Five electrons on a sphere

Five electrons move on a continuous sphere of radius R = 1 bohr. In units of R and ħ²/mR², and with angular momenta l, H = Σ½lᵢ² + ΣV over ten pairs, with V = 1/r along the chord r. E is the lowest level of symmetry ²P°.

Bounds are rounded outwards (lower ones down, upper ones up); a tiny safety margin can shift even round values. Gaps come from the printed numbers.

Shells l = 0, 1, 2, 3, … have energies 0, 1, 3, 6, … This symmetry first occurs in the configuration s²p³, and has 1, 1, 4, 3, 1, 7, 8, … multiplets at kinetic energies 3, 5, 6, 7, 8, 9, 10, … So r ≤ 2 gives E ≥ 3 + 10 × 0.5 = 8.

In Legendre polynomials 1/r = ΣPₖ and r = 4/3 − (4/5)P₁ − (4/21)P₂ − … By exchange symmetry and angular momentum J, that state and the first of some other symmetries have these numbers of pairs.
pair | J | ⟨1/r⟩ = ⟨P₀⟩ + ⟨P₁⟩ + … | ⟨r⟩ | ²P° | ⁴S° | ²D° | ⁴Pᵉ
s², symmetric | 0 | 1 | 4/3 | 1 | 1 | 1 | 0
sp, antisymmetric | 1 | 1 − 1/3 = 2/3 | 8/5 | 9/2 | 9/2 | 9/2 | 7/2
sp, symmetric | 1 | 1 + 1/3 = 4/3 | 16/15 | 3/2 | 3/2 | 3/2 | 1/2
p², antisymmetric | 1 | 1 + 0 − 1/5 = 4/5 | 48/35 | 3/2 | 3 | 3/2 | 4
p², symmetric | 0 | 1 + 0 + 2/5 = 7/5 | 44/35 | 2/3 | 0 | 0 | 1/3
p², symmetric | 2 | 1 + 0 + 1/25 = 26/25 | 232/175 | 5/6 | 0 | 3/2 | 5/3
For ²P°, first order is 3 + 1 × (1.0000 + 3.0000 + 2.0000 + 1.2000 + 0.9333 + 0.8667), so E ≤ 12.001. Bazley's V ≥ Π(ΠV⁻¹Π)⁻¹Π, with Π projecting on this configuration, puts 1/⟨r⟩ for ⟨1/r⟩, giving 3 + 1 × (0.7500 + 2.8125 + 1.4063 + 1.0938 + 0.5303 + 0.6286) ≈ 10.222, but the untouched levels start at 5, so only that much is proved.

Projecting V + c on all products under a kinetic cut leaves the others above cut − 10c. For example 1/(V + 0.7) ≈ 0.664 − 0.245P₁ − 0.117P₂ − 0.0673P₃ − … Against Rayleigh–Ritz there, relative to the Coulomb shift 8.51:
cut | multiplets | c | lower | upper | gap | time
6 | 2 | 0 | 6.000 | 11.904 | 69% | 20 ms
7 | 6 | 0 | 7.000 | 11.797 | 56% | 60 ms
10 | 17 | 0 | 10.000 | 11.627 | 19% | 0.14 s
12 | 39 | 0 | 11.108 | 11.565 | 5.4% | 0.22 s
15 | 81 | 0.3 | 11.200 | 11.533 | 3.9% | 0.66 s
19 | 163 | 0.7 | 11.266 | 11.512 | 2.9% | 2.0 s
At the last cut c = 0 would give 11.226. Altogether 11.266 ≤ E ≤ 11.512. In the trial state's main configurations, the projected (and trial) state has weight 0.932 (0.894) in s²p³, 0.026 (0.038) in p⁵, 0.017 (0.027) in s²pd², 0.016 (0.025) in sp³d and 0.003 (0.006) in sp²df, and its pairs average P₁ ≈ −0.138 (−0.142), P₂ ≈ −0.024 (−0.034) and P₃ ≈ −0.007 (−0.012).

The same method encloses those other symmetries' lowest levels.
symmetry | first in | first order | lowest level | against E
⁴S° | s²p³ | 3 + 1 × (1.0000 + 3.0000 + 2.0000 + 2.4000) ≈ 11.400 | [10.89, 11.09] | 0.176 to 0.622 below
²D° | s²p³ | 3 + 1 × (1.0000 + 3.0000 + 2.0000 + 1.2000 + 1.5600) ≈ 11.760 | [11.09, 11.36] | order undecided
⁴Pᵉ | sp⁴ | 4 + 1 × (2.3333 + 0.6667 + 3.2000 + 0.4667 + 1.7333) ≈ 12.400 | [11.84, 12.02] | 0.328 to 0.754 above